A sum of squares for the Ising model in a tilted field on the complete bipartite graph of 2 + 3 sites

Each site has a spin ½ with Pauli matrices X, Y, Z, and a string is a product of these. Enclose the lowest eigenvalue E₀ of
  (a) H = 2Z₁Z₃ − Z₁Z₄ − Z₁Z₅ + 2Z₂Z₃ − Z₂Z₄ − Z₂Z₅ − 4X₁ − 4X₂ − 4X₃ − 3X₄ − 3X₅ − Z₁ − Z₂ − Z₃ − Z₄ − Z₅
  (b) H = 4Z₁Z₃ + 4Z₁Z₄ + 4Z₁Z₅ + 4Z₂Z₃ + 4Z₂Z₄ + 4Z₂Z₅ − 5X₁ − 5X₂ − 5X₃ − 5X₄ − 5X₅ − 2Z₁ − 2Z₂ − Z₃ − Z₄ − Z₅

Bounds are rounded outwards (lower ones down, upper ones up). Unless stated otherwise, percentages come from the rounded numbers as printed.

(a) Giving each term its own lowest eigenvalue, E₀ ≥ −31. The aim is to write the energy as a constant plus squares A†A, whose means cannot be negative. H is unchanged by the site permutations (1 2) and (4 5). Average the ground state over the group that these generate, and write ≃ between operators that then have equal means. Then H ≃ 4Z₁Z₃ − 4Z₁Z₄ − 8X₁ − 4X₃ − 6X₄ − 2Z₁ − Z₃ − 2Z₄. In A†A, two strings with real coefficients leave a cross term only if they commute, and a relative factor i reverses that. Take
  A₁ = 1 − 4Z₂ − 5Z₃ + 2iY₂ + 4iY₃
    A₁†A₁ = 62 − 8Z₂ − 10Z₃ + 40Z₂Z₃ − 16X₂ − 40X₃ + 16Y₂Y₃ ≃ 62 − 8Z₁ − 10Z₃ + 40Z₁Z₃ − 16X₁ − 40X₃ + 16Y₁Y₃
  A₂ = 6Z₁Z₅ − 2Z₁ − 5iZ₁Y₅ − 2Z₁Z₂
    A₂†A₂ = 69 − 24Z₅ − 60X₅ − 24Z₂Z₅ + 8Z₂ ≃ 69 − 24Z₄ − 60X₄ − 24Z₁Z₄ + 8Z₁
  A₃ = 4 − Z₁Z₅ − 4X₁ − Z₁ − iY₃ + iZ₁Y₃
    A₃†A₃ = 36 − 8Z₁Z₅ − 32X₁ − 10Z₁ + 2Z₅ − 8Y₁Y₃ ≃ 36 − 8Z₁Z₄ − 32X₁ − 10Z₁ + 2Z₄ − 8Y₁Y₃
Let W = A₁†A₁ + A₂†A₂ + 2A₃†A₃, and compare it with the energy term by term:
operator | coefficient in W | in 10H
Z₁Z₃ | 40 | 40
Z₁Z₄ | −24 + 2·(−8) = −40 | −40
X₁ | −16 + 2·(−32) = −80 | −80
X₃ | −40 | −40
X₄ | −60 | −60
Z₁ | −8 + 8 + 2·(−10) = −20 | −20
Z₃ | −10 | −10
Z₄ | −24 + 2·2 = −20 | −20
Y₁Y₃ | 16 + 2·(−8) = 0 | 0
1 | 62 + 69 + 2·36 = 203 | 0
So 10H ≃ W − 203. As ⟨W⟩ ≥ 0, E₀ ≥ −203/10 = −20.3.

For an upper bound, take these blocks side by side (unnormalized, with Z = 1 on ↑):
  4|↑↑↑⟩ + 6|↑↑↓⟩ + 3|↑↓↑⟩ + 3|↑↓↓⟩ + 3|↓↑↑⟩ + 3|↓↑↓⟩ + 2|↓↓↑⟩ + |↓↓↓⟩ on sites 1, 2 and 3, with ⟨X₁⟩ = ⟨X₂⟩ = 26/31, ⟨Z₁⟩ = ⟨Z₂⟩ = 47/93, ⟨X₃⟩ = 88/93, ⟨Z₃⟩ = −17/93, ⟨Z₁Z₃⟩ = ⟨Z₂Z₃⟩ = −23/93
  2|↑⟩ + |↓⟩ on site 4, with ⟨X₄⟩ = 4/5, ⟨Z₄⟩ = 3/5
  2|↑⟩ + |↓⟩ on site 5, with ⟨X₅⟩ = 4/5, ⟨Z₅⟩ = 3/5
A term's mean is the product of its parts' means in the blocks. This gives ⟨H⟩ = 2·(−23/93) − (47/93)·(3/5) − (47/93)·(3/5) + 2·(−23/93) − (47/93)·(3/5) − (47/93)·(3/5) − 4·(26/31) − 4·(26/31) − 4·(88/93) − 3·(4/5) − 3·(4/5) − 47/93 − 47/93 + 17/93 − 3/5 − 3/5 = −9079/465 ≤ −19.5247.

Hence −20.3 ≤ E₀ ≤ −19.5247, a gap of 4.0% of the trial energy's depth below the spectrum's mean (at 0). Numerically (uncertified) E₀ ≈ −19.7796, so the lower bound has 67% of the slack. Of the unrounded lower bound's slack in the ground state, in shares rounded to add up, the squares in turn hold 22%, 37%, 41%.

(b) Term by term, E₀ ≥ −56. H is unchanged by the site permutations (3 4 5), (1 2) and (3 4). Average the ground state over the group that these generate, and write ≃ between operators that then have equal means. Then H ≃ 24Z₁Z₃ − 10X₁ − 15X₃ − 4Z₁ − 3Z₃. Take
  A₁ = 5 + 2Z₁Z₄ − 6X₁ − 2Z₁ − Z₄ + 3iY₁Z₃ − Z₁Z₂
    A₁†A₁ = 80 + 24Z₁Z₄ − 60X₁ − 24Z₁ − 18Z₄ − 10Z₁Z₂ + 12X₁Z₃Z₄ − 4Z₂Z₄ + 12X₁Z₄ + 36Z₁Z₃ − 12X₁Z₃ + 4Z₂ + 2Z₁Z₂Z₄ − 6X₁Z₂Z₃ ≃ 80 + 56Z₁Z₃ − 60X₁ − 20Z₁ − 18Z₃ − 10Z₁Z₂ + 12X₁Z₃Z₄ + 2Z₁Z₂Z₃ − 6Z₁X₂Z₃
  A₂ = 3 + 11Z₁Z₃ + X₂ − 8iZ₁Y₃ − iY₁Z₄ + 5Z₁Z₂
    A₂†A₂ = 221 + 66Z₁Z₃ + 6X₂ + 30Z₁Z₂ + 22Z₁X₂Z₃ − 176X₃ − 22X₁Z₃Z₄ + 110Z₂Z₃ − 10X₁Z₂Z₄ ≃ 221 + 176Z₁Z₃ + 6X₁ + 30Z₁Z₂ + 12Z₁X₂Z₃ − 176X₃ − 22X₁Z₃Z₄
Let W = 2A₁†A₁ + A₂†A₂:
operator | in W | in 12H
Z₁Z₃ | 2·56 + 176 = 288 | 288
X₁ | 2·(−60) + 6 = −114 | −120
X₃ | −176 | −180
Z₁ | 2·(−20) = −40 | −48
Z₃ | 2·(−18) = −36 | −36
Z₁Z₂ | 2·(−10) + 30 = 10 | 0
X₁Z₃Z₄ | 2·12 − 22 = 2 | 0
Z₁Z₂Z₃ | 2·2 = 4 | 0
Z₁X₂Z₃ | 2·(−6) + 12 = 0 | 0
1 | 2·80 + 221 = 381 | 0
So 12H ≃ W − 381 − 6X₁ − 4X₃ − 8Z₁ − 10Z₁Z₂ − 2X₁Z₃Z₄ − 4Z₁Z₂Z₃. As ⟨W⟩ ≥ 0 and no string's mean exceeds 1 in size, E₀ ≥ (−381 − 6 − 4 − 8 − 10 − 2 − 4)/12 = −415/12 ≥ −34.5834.

For an upper bound, take these blocks side by side:
  5|↑⟩ + |↓⟩ on site 1, with ⟨X₁⟩ = 5/13, ⟨Z₁⟩ = 12/13
  5|↑⟩ + |↓⟩ on site 2, with ⟨X₂⟩ = 5/13, ⟨Z₂⟩ = 12/13
  |↑⟩ + 3|↓⟩ on site 3, with ⟨X₃⟩ = 3/5, ⟨Z₃⟩ = −4/5
  |↑⟩ + 3|↓⟩ on site 4, with ⟨X₄⟩ = 3/5, ⟨Z₄⟩ = −4/5
  |↑⟩ + 3|↓⟩ on site 5, with ⟨X₅⟩ = 3/5, ⟨Z₅⟩ = −4/5
This gives ⟨H⟩ = 4·(12/13)·(−4/5) + 4·(12/13)·(−4/5) + 4·(12/13)·(−4/5) + 4·(12/13)·(−4/5) + 4·(12/13)·(−4/5) + 4·(12/13)·(−4/5) − 5·(5/13) − 5·(5/13) − 5·(3/5) − 5·(3/5) − 5·(3/5) − 2·(12/13) − 2·(12/13) + 4/5 + 4/5 + 4/5 = −2071/65 ≤ −31.8615.

Hence −34.5834 ≤ E₀ ≤ −31.8615, a gap of 8.5% of the trial energy's depth below the spectrum's mean (at 0). Numerically E₀ ≈ −32.3108, so the lower bound has 83% of the slack. The squares hold 31%, 7%, and the leftover terms 62%.